Lower bounds from smaller clusters, for charges (−1, −1, +4, −2) of masses (10, 10, 1, 1)

Four point charges move in continuous three-dimensional space, with H = Σ pᵢ²/2mᵢ + Σᵢ<ⱼ qᵢqⱼ/rᵢⱼ and ħ = 1. Particles 1 to 4 have charges −1, −1, +4, −2 and masses 10, 10, 1, 1. E is the bottom of the spectrum, at zero total momentum, with identical particles symmetric in space. Labels such as 13 name groups of particles. Bound E by splitting H.

Bounds are rounded outwards (lower ones down, upper ones up). Gaps, and percentages of them, come from the printed numbers.

If H is split into pieces, E is at least the sum of their ground energies. An attraction −g/r with kinetic energy νk²/2, where the momentum k is conjugate to the separation, has the ground energy −g²/(2ν). An isolated pair has ν = 1/mᵢ + 1/mⱼ:
attracting pairs | g | ν | energy alone
13, 23 | 4 | 1.1 | −80/11
34 | 8 | 2 | −16

Drop the repulsions (12, 14, 24) and divide each particle's kinetic energy equally among its attractions. Rounded down, the pairs get ν₁₃ = ν₂₃ = 13/30; ν₃₄ = 4/3, so E ≥ −½[2 × 16/(13/30) + 64/(4/3)] ≥ −60.924. Better, particle 3 gives 0.45 to 13, 0.45 to 23 and 0.1 to 34. Then ν₁₃ = ν₂₃ = 0.55; ν₃₄ = 1.1, and E ≥ −½[2 × 16/0.55 + 64/1.1] ≥ −58.182.

At zero total momentum p₁ can be eliminated, and any combination Σcₙpₙ with cⱼ − cᵢ = 1 (and c₁ = 0) is conjugate to the separation of i and j. A semidefinite program picks
k₁₃ = 0.38p₂ + p₃ + 0.55p₄, ν₁₃ = 0.689
k₂₃ = −0.38p₂ + 0.62p₃ + 0.17p₄, ν₂₃ = 0.689
k₃₄ = −0.29p₃ + 0.71p₄, ν₃₄ = 1.718
To three decimals, Σνk² is 0.199p₂² + 1.098p₃² + 1.094p₄² + 0.199p₂·p₃ + 0.199p₂·p₄ + 0.196p₃·p₄, and twice the kinetic energy is 0.2p₂² + 1.1p₃² + 1.1p₄² + 0.2p₂·p₃ + 0.2p₂·p₄ + 0.2p₃·p₄. Unrounded, the latter minus the former is positive semidefinite. So E ≥ −½[2 × 16/0.689 + 64/1.718] ≥ −41.849.

A triple can also keep part of a repulsion. Each takes a positive part of the kinetic form, which fixes its three ν (rounded here, with their shares of the isolated values; the rest of each is spent in triples that lack that pair). Its energy is at least inf (hφ)/φ for its Hamiltonian h and any φ > 0 (Barta). Here log φ is a polynomial of 255 terms in compactified distances, and Bernstein expansions verify the infimum. With optimized shares:
123: potential −2.2/r₁₃ − 2.2/r₂₃ + 1/r₁₂, with ν₁₃ = 0.5922 (54%), ν₂₃ = 0.5922 (54%), ν₁₂ = 0.0725 (36%). Its pair 13 alone would have −4.086, and the triple is above −7.2069.
134 (and likewise 234): potential −1.8/r₁₃ − 4/r₃₄ + 2/r₁₄, with ν₁₃ = 0.3728 (34%), ν₃₄ = 0.9720 (49%), ν₁₄ = 0.3526 (32%). Its pair 34 alone would have −8.230, and the triple is above −8.3881.
So E ≥ −7.2069 − 2 × 8.3881 ≥ −23.984.

From above, 200 correlated Gaussians give E ≤ −22.969, in ball arithmetic. Relative to that energy:
pieces | E ≥ | gap | seconds
pairs, equal shares | −60.924 | 165% | –
pairs, tuned shares | −58.182 | 153% | –
pairs, mixed momenta | −41.849 | 82% | 0.03
triples | −23.984 | 4.4% | 56
Thus −23.984 ≤ E ≤ −22.969, from the row for triples. Triples close 95% of the gap that pairs leave.

The rest is uncertified. The triples' own trial energies add up to −23.871, so up to about 11% of their gap comes from bounding them, and the rest from the splitting. With the repulsions dropped, the best triples would give about −40.7. In the Gaussian state the repulsion is 3.14 (12) and 9.72 (14, 24), or 68% of the pairs' gap of 18.880. Each triple's mean in that state exceeds its bound. The last column is the loss, relative to |E|, of the best splitting without that triple and its copies.
triple | mean | excess, over all copies | loss without it
123 | −6.9483 | 0.2586 | 18%
134 (×2) | −8.0105 | 0.7552 | 52%

The relaxations' optimal ⟨1/r⟩, beside the Gaussian state's:
pairs | coupling | pairs' optimum | triples' optimum | Gaussians
12 | +1 | dropped | 3.0 | 3.14
13, 23 | −4 | 5.81 | 3.9 | 3.83
14, 24 | +2 | dropped | 2.2 | 2.43
34 | −8 | 4.66 | 3.5 | 3.52